Ground state of 6 logarithmic charges on the interval (0, 1) beside 2 fixed charges

6 classical unit charges move on the interval (0, 1), with the pair energy −ln|x − x′|. Each also has the energy U(x) = −(1/2) ln|x| − 2 ln|x − 1|, from a charge 1/2 fixed at 0 and a charge 2 fixed at 1. Find the lowest energy E₀, and how close small clusters come to it from below.

Bounds are rounded outwards (lower ones down, upper ones up). Gaps come from the printed bounds.

With the order fixed, every term is convex, so the energy lies above its tangent plane and a stationary point is that sector's minimum. Following Stieltjes, let y = Π(x − x_i). The force on x_i from the other mobile charges is y″/(2y′), and must equal U′ = −(1/2)/x − 2/(x − 1). So (x² − x)y″ + (5x − 1)y′ vanishes at all 6 zeros of y, and is a multiple of y. The leading power fixes the factor as 60.

The operator acts as x ↦ 5x − 1, x² ↦ 12x² − 4x, x³ ↦ 21x³ − 9x², x⁴ ↦ 32x⁴ − 16x³, x⁵ ↦ 45x⁵ − 25x⁴, x⁶ ↦ 60x⁶ − 36x⁵. Matching powers from the top, each coefficient is the one before times −12/5, −25/28, −16/39, −3/16, −4/55, −1/60, so y is proportional to the shifted Jacobi polynomial 5005x⁶ − 12012x⁵ + 10725x⁴ − 4400x³ + 825x² − 60x + 1, with zeros at 0.023, 0.118, 0.274, 0.468, 0.669, 0.848.

The energy needs only symmetric functions. The discriminant Π(x_i − x_j)² is 2¹⁴·3¹¹·5⁻⁵·7⁻⁶·11⁻⁶·13⁻⁸, while |y(0)| = 5⁻¹·7⁻¹·11⁻¹·13⁻¹ and |y(1)| = 2²·3·5⁻¹·11⁻¹·13⁻¹. So
E₀ = −11 ln 2 − 7.5 ln 3 + 5 ln 5 + 3.5 ln 7 + 5.5 ln 11 + 6.5 ln 13,
which lies between 28.854258 and 28.854259.

Cluster bounds, for comparison. Averaging over all subsets of m charges, E is 30/(m(m − 1)) times the mean energy of a subset in the weaker field tU, with t = (m − 1)/5. The same equation gives a subset's minimum. The last column is the gap per pair, relative to the unit coupling.
m | t | polynomial | best positions | minimum | factor | lower bound | gap
2 | 1/5 | 25x² − 20x + 1 | 0.054, 0.746 | 1.25972 | 15 | 18.895 | 66%
3 | 2/5 | 625x³ − 750x² + 210x − 7 | 0.038, 0.366, 0.795 | 4.80371 | 5 | 24.018 | 32%
4 | 3/5 | 8750x⁴ − 14000x³ + 6825x² − 1040x + 26 | 0.031, 0.223, 0.525, 0.821 | 10.563197 | 5/2 | 26.407 | 16%
5 | 4/5 | 171875x⁵ − 343750x⁴ + 237500x³ − 66500x² + 6650x − 133 | 0.026, 0.156, 0.368, 0.613, 0.837 | 18.57239 | 3/2 | 27.858 | 6.6%